Rydberg blockade on a line of 12, at detuning Δ = 2

12 atoms are numbered along a line, and neighbours are blockaded. No such pair may be doubly excited. In units of half the Rabi frequency, H = −Σ σˣᵢ − Δk on the allowed configurations, where k counts excited atoms and Δ = 2. Bound the lowest energy E₀.

Bounds, including those on Hψ/ψ, ⟨k⟩ and the cliques' levels, are rounded outwards (lower ones down, upper ones up). Widths come from the printed bounds.

Keeping the blockade only inside the cliques {1,2}, {3,4}, {5,6}, {7,8}, {9,10}, {11,12} enlarges the space, which can only lower the energy. Each clique is then a superatom whose drive grows as √size, with lowest level −(2 + √(4 + 4×2))/2 > −2.733, so E₀ ≥ −6×2.733 = −16.398.

Off-diagonal elements are ≤ 0, so E₀ ≥ min Hψ/ψ for any ψ > 0 (Barta). The N(k) configurations with k excitations leave at most F(k) atoms free to be excited. Take ψ = 1.36ᵏ. Then Hψ/ψ (last column) is lowest for an excited set that leaves the most free:
k | N | such a set | its free atoms | F | −k/1.36 − 2k − 1.36F ≥
0 | 1 | {} | {1…12} | 12 | −16.32
1 | 12 | {1} | {3…12} | 10 | −16.34
2 | 55 | {1,3} | {5…12} | 8 | −16.36
3 | 120 | {1,3,5} | {7…12} | 6 | −16.37
4 | 126 | {1,3,5,7} | {9,10,11,12} | 4 | −16.39
5 | 56 | {1,3,5,7,9} | {11,12} | 2 | −16.4
6 | 7 | {1,3,5,7,9,11} | {} | 0 | −16.42
So this ψ gives E₀ ≥ −16.42. From above, ψ = 1.8ᵏ weights the rows by N×3.24ᵏ ≈ 1, 38.9, 577, 4081, 13,885, 19,995, 8098. The unrounded weights give ⟨k⟩ ≥ 4.660, so E₀ ≤ −(2 + 2/1.8)⟨k⟩ ≤ −14.49.

Now let ψ be any function of k. Barta gives E₀ ≥ −16.4 if every ratio r(k) = ψ(k+1)/ψ(k) has F(k)r(k) ≤ 16.4 − 2k − k/r(k−1). Rounding each down:
  r(0) = 16.4/12 → 1.366
  r(1) = (16.4 − 2 − 1/1.366)/10 → 1.366
  r(2) = (16.4 − 4 − 2/1.366)/8 → 1.366
  r(3) = (16.4 − 6 − 3/1.366)/6 → 1.367
  r(4) = (16.4 − 8 − 4/1.367)/4 → 1.368
  r(5) = (16.4 − 10 − 5/1.368)/2 → 1.372
and finally 16.4 − 12 − 6/1.372 ≈ 0.027 ≥ 0. This is a tridiagonal eigenproblem with squared off-diagonals (k+1)F(k) = 12, 20, 24, 24, 20, 12. Rayleigh's upper bound replaces F(k) by its mean (k+1)N(k+1)/N(k), giving 12, 2²×55/12 ≈ 18.3, 3²×120/55 ≈ 19.6, 4²×126/120 ≈ 16.8, 5²×56/126 ≈ 11.1, 6²×7/56 ≈ 4.50.

Barta's and Rayleigh's bounds, each optimized separately, with parameters counted after symmetry and widths relative to the 3.1792 that driving provably gains below −12:
  ψ(k), from the two tridiagonal eigenvalues (6 parameters): [−16.3924, −14.5701], 57%
  a factor per excited atom (6 parameters): [−16.3924, −15.0621], 42%
  × a function of k (11 parameters): [−16.2109, −15.0657], 36%
  × a factor per free atom (16 parameters): [−15.4543, −15.1507], 9.5%
  eigenvector (all 377 configurations): [−15.1793, −15.1792]

Eigenvectors also give E₀ ≥ −13.9799 at Δ = 1.75 and −16.4217 at 2.25. By concavity in Δ, the ground state's ⟨k⟩ lies between 4(15.1792 − 13.9799) = 4.7972 and 4(16.4217 − 15.1792) = 4.97.